3 spin-polarized fermions with linear attraction and Coulomb repulsion in 2D

In the 2D continuum (ħ = 1), 3 spin-polarized fermions have H = Σ pᵢ²/2 + Σ (1/(4rᵢⱼ) + rᵢⱼ), with 3 pairs. Bound the lowest energy E at zero total momentum.

Final and intermediate bounds are rounded outwards (lower ones down, upper ones up), with their coefficients rounded in the safe direction. Gaps come from the printed numbers.

1. Hall and Post's identity. At zero total momentum Σ pᵢ² = Σ (pᵢ − pⱼ)²/3, so H is 2/3 of a sum over pairs of h = −∇² + 3/(8r) + 3r/2. All 3 pairs are odd in r.

2. A Coulomb envelope. Positive powers of r are convex in 1/r, so they lie above their tangents, and −∇² − g/r ≥ −g²/(2ℓ + 1)² at angular momentum ℓ.
Touching at r = 1.5, h ≥ −∇² + 4.5 − 3/r ≥ 4.5 − 3²/9 = 3.5 for odd pairs.
So E ≥ 2·3.5 = 7.

3. Local energies. If φu > 0 and Q = r(h − ε)(φu)/φ ≥ 0, then h ≥ ε at that angular momentum, by Barta's inequality. The polynomial u is the series solution of Q = 0, cut off and rounded down.
Odd pairs are lowest at ℓ = 1.
ε = 3.7, φ = r·exp(−1.4r): Q = −ru″ − (3 − 2.8r)u′ + (4.575 − 5.66r + 1.5r²)u.
Then u = 1 + 1.52r gives Q ≥ 0.015 + 5.55r − 7.104r² + 2.28r³ ≥ 0, as 7.104² ≤ 4·5.55·2.28.
ε = 3.84, φ = r·exp(−1.8r): Q = −ru″ − (3 − 3.6r)u′ + (5.775 − 7.08r + 1.5r²)u.
Then u = 1 + 1.925r + 1.370r² gives Q ≥ 0.006875r + 5.6467r² − 6.8121r³ + 2.055r⁴ ≥ 0, as 6.8121² ≤ 4·5.6467·2.055.
ε = 3.96, φ = r·exp(−2.5r): Q = −ru″ − (3 − 5r)u′ + (7.875 − 10.21r + 1.5r²)u.
Then u = 1 + 2.625r + 2.948r² + 1.826r³ + 0.6503r⁴ gives Q ≥ 0.002875r + 0.00425r² + 0.00097r³ + 3.9056r⁴ − 3.9006r⁵ + 0.97545r⁶ ≥ 0, as 3.9006² ≤ 4·3.9056·0.97545.
ε = 4.002, φ = r·exp(−3r): Q = −ru″ − (3 − 6r)u′ + (9.375 − 13.002r + 1.5r²)u.
Then u = 1 + 3.125r + 4.380r² + 3.632r³ + 1.965r⁴ + 0.7122r⁵ + 0.1654r⁶ gives Q ≥ 0.004875r + 0.01125r² + 0.00474r³ + 0.001611r⁴ + 0.002745r⁵ + 1.1925r⁶ − 1.0823r⁷ + 0.2481r⁸ ≥ 0, as 1.0823² ≤ 4·1.1925·0.2481.
The first polynomial gives E ≥ 2·3.7 = 7.4, and the last E ≥ 2·4.002 = 8.004.

4. A trial state. Fill the unit oscillator's orbitals, labelled by right and left circular quanta: (0,0) (1,0) (0,1) for all spins parallel. The pair distribution follows from the form factors ⟨a|e^(ik·r)|b⟩, quoted without e^(−x/2), where x = k²/2. Each mode contributes the Laguerre polynomial Lₙ(y) on the diagonal, and the squared modulus (m!/n!)y^(n−m)[Lₘ^(n−m)(y)]² between m < n quanta, with y = x/2. The squared form factors between different orbitals are x/2 for (0,0)(1,0), (0,0)(0,1); x²/4 for (1,0)(0,1).
The diagonal form factors sum to 3 − x, whose square is 9 − 6x + x².
Exchange removes the sum of all squared moduli, 3 + x².
Halving the rest, Σ⟨e^(ik·rᵢⱼ)⟩ = (3 − 3x)e^(−x). By Fourier transformation, xʲe^(−x) adds to ⟨rˢ⟩ the Gaussian's value times (−s/2)(1 − s/2)…(j − 1 − s/2).
In Σ⟨1/rᵢⱼ⟩ the powers of x count as 1, 1/2 times √(π/2), which gives (3 − 3/2)·√(π/2) ≤ 1.8800.
In Σ⟨rᵢⱼ⟩ the powers of x count as 1, −1/2 times √(π/2), which gives (3 + 3/2)·√(π/2) ≤ 5.6400.
No particle can lose a quantum, so the centre of mass is in its ground state, and the relative motion has the oscillator energy 2 + 2 = 4, half of it kinetic.

5. The upper bound. Stretching that state by t gives ⟨H⟩ ≤ 2/t² + 0.47/t + 5.64t. At t = 0.92, E ≤ 8.063.

Result: 8.004 ≤ E ≤ 8.063. Relative to the trial state's kinetic energy, 2/0.92² ≈ 2.36, the gaps are 45.0% (Coulomb envelope), 28.1% (first polynomial) and 2.5% (last polynomial). The pair's numerical solution, which guided each ε, would give 8.053 (uncertified).

Second case. 3 spin-polarized fermions have H = Σ pᵢ²/2 + Σ (1/(2rᵢⱼ) + rᵢⱼ), with 3 pairs.

1. Hall and Post's identity. At zero total momentum Σ pᵢ² = Σ (pᵢ − pⱼ)²/3, so H is 2/3 of a sum over pairs of h = −∇² + 3/(4r) + 3r/2. All 3 pairs are odd in r.

2. A Coulomb envelope.
Touching at r = 1.56, h ≥ −∇² + 4.68 − 2.9004/r ≥ 4.68 − 2.9004²/9 ≥ 3.7452 for odd pairs.
So E ≥ 2·3.7452 ≥ 7.490.

3. Local energies.
Odd pairs are lowest at ℓ = 1.
ε = 3.9, φ = r·exp(−1.3r): Q = −ru″ − (3 − 2.6r)u′ + (4.65 − 5.59r + 1.5r²)u.
Then u = 1 + 1.5r gives Q ≥ 0.15 + 5.28r − 6.89r² + 2.25r³ ≥ 0, as 6.89² ≤ 4·5.28·2.25.
ε = 4.16, φ = r·exp(−2.1r): Q = −ru″ − (3 − 4.2r)u′ + (7.05 − 8.57r + 1.5r²)u.
Then u = 1 + 2.35r + 2.233r² + 1.057r³ gives Q ≥ 0.0035r + 0.00535r² + 5.1582r³ − 5.7090r⁴ + 1.5855r⁵ ≥ 0, as 5.7090² ≤ 4·5.1582·1.5855.
ε = 4.21, φ = r·exp(−2.4r): Q = −ru″ − (3 − 4.8r)u′ + (7.95 − 9.97r + 1.5r²)u.
Then u = 1 + 2.65r + 2.977r² + 1.821r³ + 0.6247r⁴ gives Q ≥ 0.0015r + 0.01085r² + 0.00086r³ + 3.2707r⁴ − 3.4968r⁵ + 0.93705r⁶ ≥ 0, as 3.4968² ≤ 4·3.2707·0.93705.
ε = 4.253, φ = r·exp(−2.9r): Q = −ru″ − (3 − 5.8r)u′ + (9.45 − 12.663r + 1.5r²)u.
Then u = 1 + 3.15r + 4.421r² + 3.644r³ + 1.940r⁴ + 0.6808r⁵ + 0.1474r⁶ gives Q ≥ 0.0065r + 0.0136r² + 0.023277r³ + 0.000528r⁴ + 0.00134r⁵ + 0.81147r⁶ − 0.84533r⁷ + 0.2211r⁸ ≥ 0, as 0.84533² ≤ 4·0.81147·0.2211.
The first polynomial gives E ≥ 2·3.9 = 7.8, and the last E ≥ 2·4.253 = 8.506.

4. A trial state. As in the last case.

5. The upper bound. Stretching that state by t gives ⟨H⟩ ≤ 2/t² + 0.94/t + 5.64t. At t = 0.95, E ≤ 8.564.

Result: 8.506 ≤ E ≤ 8.564. Relative to the trial state's kinetic energy, 2/0.95² ≈ 2.22, the gaps are 48.4% (Coulomb envelope), 34.4% (first polynomial) and 2.6% (last polynomial). The pair's numerical solution would give 8.559 (uncertified).